Gap of an XYZ ferromagnet at its factorizing field on the cubic lattice

Spins ½ sit on the cubic lattice (each site has 6 neighbours). H sums a term h over the bonds: P + (1/2)Q, where P projects on |↑↑⟩ − 2|↓↓⟩ and Q on the singlet. Bound the least nonzero level Δ in the limit of large tori.

All bounds are rounded outwards (lower ones down, upper ones up). The percentage width comes from the printed bounds.

In Pauli matrices, h = 3/8 − (13/40)XX′ + (3/40)YY′ + (1/8)ZZ′ − (3/20)(Z + Z′). The two uniform products of |↑⟩ ± (√2/2)|↓⟩ have zero energy, and overlap by 1/3 per site.

Upper bounds. Call one ground state's spin 0 and the orthogonal spin 1. Then h gives 01 the energy 13/20 and 11 the energy 1/5, with amplitude 3/20 for 01 ↔ 10 and −√2/5 for 01 ↔ 11. Waves of a few flips become orthogonal to both ground states on large tori. One flip spread evenly over all sites costs 6 × 4/5 = 24/5. The normalized uniform waves of one flip and two on bonds have the matrix [[24/5,−2√6/5], [−2√6/5,67/10]], whose lowest level gives Δ ≤ 4.39. The best one-flip Bloch wave found gives Δ ≤ 3.001. Allowing up to 4 moves away from one flip gains nothing in the first 4 digits.

Lower bounds come from H² ≥ γH. In H², products of disjoint bonds are ≥ 0, and adjacent ones obey {h,h′} ≥ −c(h + h′), with c set by the worse parity sector of three spins:
on ↓↑↑, ↑↓↑, ↑↑↓, ↓↓↓: h + h′ = [[9,−5,0,−8], [−5,10,−5,0], [0,−5,9,−8], [−8,0,−8,32]]/20, {h,h′} = [[40,−45,89,−168], [−45,50,−45,80], [89,−45,40,−168], [−168,80,−168,512]]/400, c = 49/180
Also (1/2)h ≤ h² ≤ h. So each bond is left with γ = 1/2 − 10 × 49/180 ≈ −2.2, which proves nothing.

Knabe's argument squares the star of bonds at each site, which counts each adjacent pair once and each h² twice. The star of 6 has gap ≥ 0.583. Then each bond is left with γ = 0.583 + 0.583 − 1, and Δ ≥ 0.166.
The squares of bonds have gap 9/10. Square each instead, correct the count of h², and pay c for the adjacent pairs left over. Then each bond is left with γ = 4 × 0.9 − 3 − 2 × 49/180, and Δ ≥ 1/18.

A semidefinite program instead splits H² − γH, sharing out its nearby products and each P and Q among clusters so that every cluster's operator is ≥ 0:
clusters added | shapes so far | unknown weights | Δ ≥ | seconds
three connected sites | 2 | 4 | fails (≈ −2.0) | 0.01
a site with its neighbours and all their mutual bonds | 3 | 8 | 0.446 | 0.09
loops of 4 sites | 4 | 12 | 1.28 | 0.1
all connected sets of 4 | 10 | 48 | 1.28 | 0.2
all connected sets of 5 | 33 | 297 | 1.52 | 0.9
two loops with a common bond, up to 7 sites | 35 | 325 | 2.982 | 1
Without the products of disjoint bonds, the last row would give 0.446.

So 2.982 ≤ Δ ≤ 3.001, a width of 0.63% of the upper bound.